A ring of 14 squares around 1/10 of a flux quantum

· A B C D
E F ○ ○ G
H ○ ○ I J
K L M N ·

A flux f = 1/10 threads the hole ○, and the lettered unit squares are field-free, with Neumann walls. Bound the lowest eigenvalue λ₁ of the continuum magnetic Laplacian.

Bounds, including those on the difference between two levels, are rounded outwards (lower ones down, upper ones up). Gaps and that difference come from the printed bounds.

For an upper bound, let ψ have constant modulus, and let its phase change only across the strips from the hole to the outside: B, C, G, H, L and M of length 1; AF, EF, IJ and IN of length 2. They cross at right angles in F and I, and add like resistors, to Σ1/length = 8, so λ₁ ≤ (π/5)²/(14×8) ≤ 0.00353.

From below, split ψ into its means on the squares and a remainder, which costs at least π². That gives 1/λ₁ ≤ 1/a + 1/π², where a is the lowest level of the squares' graph Laplacian, with the phase π/5 on KL. Less 0.00201, that matrix has these Gaussian pivots:

square | neighbours | diagonal | pivot
A | B F | 1.99799 | 1.998
B | A C | 1.99799 | 1.497
C | B D | 1.99799 | 1.330
D | C G | 1.99799 | 1.246
E | F H | 1.99799 | 1.998
F | A E | 1.99799 | 0.695
G | D J | 1.99799 | 1.137
H | E K | 1.99799 | 1.119
I | J N | 1.99799 | 1.998
J | G I | 1.99799 | 0.603
K | H L | 1.99799 | 1.082
L | K M | 1.99799 | 1.074
M | L N | 1.99799 | 1.067
N | I M | 1.99799 | 5.4×10⁻⁵

All 14 are positive, so a > 0.00201 and λ₁ ≥ 0.00200. On Crouzeix–Raviart triangles of diameter h:

h | edges | Liu's bound | linear Ritz | gap/Ritz | time
1 | 98 | 0.00234 | 0.00301 | 22% | 20 ms
1/2 | 364 | 0.00249 | 0.00276 | 9.8% | 30 ms
1/4 | 1400 | 0.00256 | 0.00267 | 4.1% | 70 ms
1/8 | 5488 | 0.002589 | 0.002632 | 1.6% | 0.3 s

Given Liu's bound on a higher level, Lehmann–Goerisch with quartic elements encloses two.

f | graph bound | given | λ₁ | λ₂ | strips' bound
1/12 | 0.00138 | λ₃ ≥ 0.302 | 0.001812 to 0.001813 | 0.2129 to 0.2130 | π²/4032 ≤ 0.00245
1/10 | 0.00200 | λ₃ ≥ 0.311 | 0.002609 to 0.002610 | 0.2060 to 0.2061 | π²/2800 ≤ 0.00353
1/6 | 0.00558 | λ₃ ≥ 0.347 | 0.007247 to 0.007248 | 0.1781 to 0.1782 | π²/1008 ≤ 0.00980
1/4 | 0.0124 | λ₃ ≥ 0.395 | 0.01629 to 0.01630 | 0.1451 to 0.1452 | π²/448 ≤ 0.0221
1/3 | 0.0222 | λ₃ ≥ 0.448 | 0.02895 to 0.02896 | 0.1150 to 0.1151 | π²/252 ≤ 0.0392
5/12 | 0.0346 | λ₃ ≥ 0.503 | 0.04518 to 0.04519 | 0.08828 to 0.08829 | 25π²/4032 ≤ 0.0612
1/2 | 0.0498 | λ₃ ≥ 0.561 | 0.0649784 to 0.0649811 | 0.0649784 to 0.0649811 | π²/112 ≤ 0.0882

At f = 1/2 they differ by at most 0.005%.